The monomer–dimer gas on a two-dimensional net with coordination 5

The infinite net has sites A, B, C and D in each cell (r₁,r₂). The bonds are A–B, A–C, A–D, A–D(0,−1), A–D(−1,−1), B–C(1,0), B–C(0,−1), B–C(1,−1), B–D, C–D and their translates, where a bare letter means cell 0. Dimers cover bonds, no two sharing a site, with activity z = 1/2. Bound the pressure p = lim (ln Z)/N per site.

Bounds are rounded outwards (lower ones down, upper ones up). Gaps and percentages come from the printed numbers.

By Heilmann–Lieb the matching polynomial's roots are real, with squares x ≤ 4(5 − 1) = 16. So p is the mean of g(x) = ½ ln(1 + (1/2)x), whose derivatives alternate in sign. By Godsil, ⟨xᵏ⟩ counts closed walks of length 2k on the tree of self-avoiding paths.

From A or D, the paths of 1, 2, … steps number 5, 20, 76, 292, 1106, and the closed walks of 2, 4, … steps 5, 5² + 5×4 = 45, 5³ + 2×5×20 + 5×4² + 76 = 481, then 5597 and 68557.
From B or C, the paths of 1, 2, … steps number 5, 20, 78, 298, 1104, and the closed walks of 2, 4, … steps 5, 5² + 5×4 = 45, 5³ + 2×5×20 + 5×4² + 78 = 483, then 5653 and 69653.
With two rings of 3 bonds per cell, the mean first departs from that on the tree of all non-reversing paths at k = 3: 485 − 6×2/4 = 482.

For k = 0, 1, …, the moments mₖ = ⟨xᵏ⟩ begin 1, 5, 45, 482, 5625, 69105, 878487, 11442072. The means of (16 − x)xᵏ begin 11, 35, 238, 2087, 20895, 227193.

A Gauss, Radau or Lobatto rule replaces the spectrum by a few weighted nodes with the same moments up to order K, fixing none, one or both ends of x's range as nodes. The others are the roots of a polynomial that is orthogonal under the weight which vanishes at those ends. The rule integrates a Hermite interpolant of g, whose remainder has one sign, so rules with a node at 0 give lower bounds and the others upper bounds.
K = 1: Lobatto gives (11/16) g(0) + (5/16) g(16), so p ≥ 0.343.
   Gauss gives g(5), so p ≤ 0.627.
K = 2: Radau gives (4/9) g(0) + (5/9) g(9), so p ≥ 0.473.
   Radau gives (121/141) g(35/11) + (20/141) g(16) ≈ 0.4085 + 0.1558, so p ≤ 0.565.
K = 3: Lobatto gives (199/544) g(0) + (875/1564) g(34/5) + (55/736) g(16) ≈ 0 + 0.414 + 0.082, so p ≥ 0.496.
   Gauss, from the roots of 20x² − 257x + 385, gives 0.6518 g(1.731) + 0.3482 g(11.12) ≈ 0.2032 + 0.3275, so p ≤ 0.531.
K = 4: Radau, from the roots of 35x² − 585x + 1891, gives (541/1891) g(0) + 0.4784 g(4.381) + 0.2355 g(12.33) ≈ 0 + 0.2775 + 0.2319, so p ≥ 0.509.
   Radau, from the roots of 1393x² − 14627x + 16401, gives 0.5680 g(1.276) + 0.3892 g(9.224) + 0.04282 g(16) ≈ 0.140 + 0.336 + 0.047, so p ≤ 0.523.
K = 5: Lobatto, from the roots of 1491x² − 21329x + 56131, gives 0.2514 g(0) + 0.4405 g(3.477) + 0.2825 g(10.83) + 0.02557 g(16) ≈ 0 + 0.2219 + 0.2625 + 0.0281, so p ≥ 0.5125.
   Gauss, from the roots of 541x³ − 11095x² + 55605x − 39512, gives 0.46765 g(0.8482) + 0.36323 g(6.586) + 0.16912 g(13.07) ≈ 0.0827 + 0.2646 + 0.1708, so p ≤ 0.5181.
K = 6: Radau, from the roots of 3592x³ − 87045x² + 592815x − 985197, gives 0.2099 g(0) + 0.3785 g(2.461) + 0.2834 g(8.232) + 0.1282 g(13.54) ≈ 0 + 0.1518 + 0.2313 + 0.1314, so p ≥ 0.5145.
   Radau, from the roots of 225784x³ − 4097961x² + 17615179x − 10220705, gives 0.422884 g(0.68537) + 0.349954 g(5.5378) + 0.211724 g(11.927) + 0.0154377 g(16) ≈ 0.0623 + 0.2322 + 0.2054 + 0.0170, so p ≤ 0.5169.

Gaps are relative to the last row's midpoint, p ≈ 0.516, and some odd K are skipped.
K | p ≥ | p ≤ | gap/p
6 | 0.5145 | 0.5169 | 0.47%
7 | 0.5150 | 0.5161 | 0.21%
8 | 0.51538 | 0.51583 | 0.087%
10 | 0.515546 | 0.515633 | 0.017%
12 | 0.515577 | 0.515595 | 0.0035%
These rules and 12 exact moments took 1 s. The Mayer series begins 5/4 − 45/16 + 241/24 − 5625/128 ≈ −35.47, with growing terms. At K = 8, knowing only x ≤ 32 gives p ≤ 0.51595, and having no ceiling p ≤ 0.51604, which multiply the gap by 1.3 and 1.5.

The covered share of the sites is ρ = ⟨zx/(1 + zx)⟩. Its derivatives in x alternate too, and the rules without the top node are Padé approximants. These are the first few.
ρ ≤ 5z/(1 + 5z) ≤ 0.7143
ρ ≥ 5z/(1 + 9z) ≥ 0.4545
ρ ≤ (100z + 385z²)/(20 + 257z + 385z²) ≤ 0.5976
ρ ≥ (175z + 1350z²)/(35 + 585z + 1891z²) ≥ 0.5310
ρ ≤ (2705z + 31130z² + 39512z³)/(541 + 11095z + 55605z² + 39512z³) ≤ 0.5646
K = 12 gives 0.55377 ≤ ρ ≤ 0.55393. The Bethe approximation, which ignores rings, gives p ≈ 0.51647, and that lies 0.17% of p above the upper bound. As z → ∞, the upper rule for ½⟨ln x⟩ puts the entropy of close-packed dimers at most 0.4351 per site, where the Brègman–Kahn–Lovász bound ln(5!)/10 is 0.4788.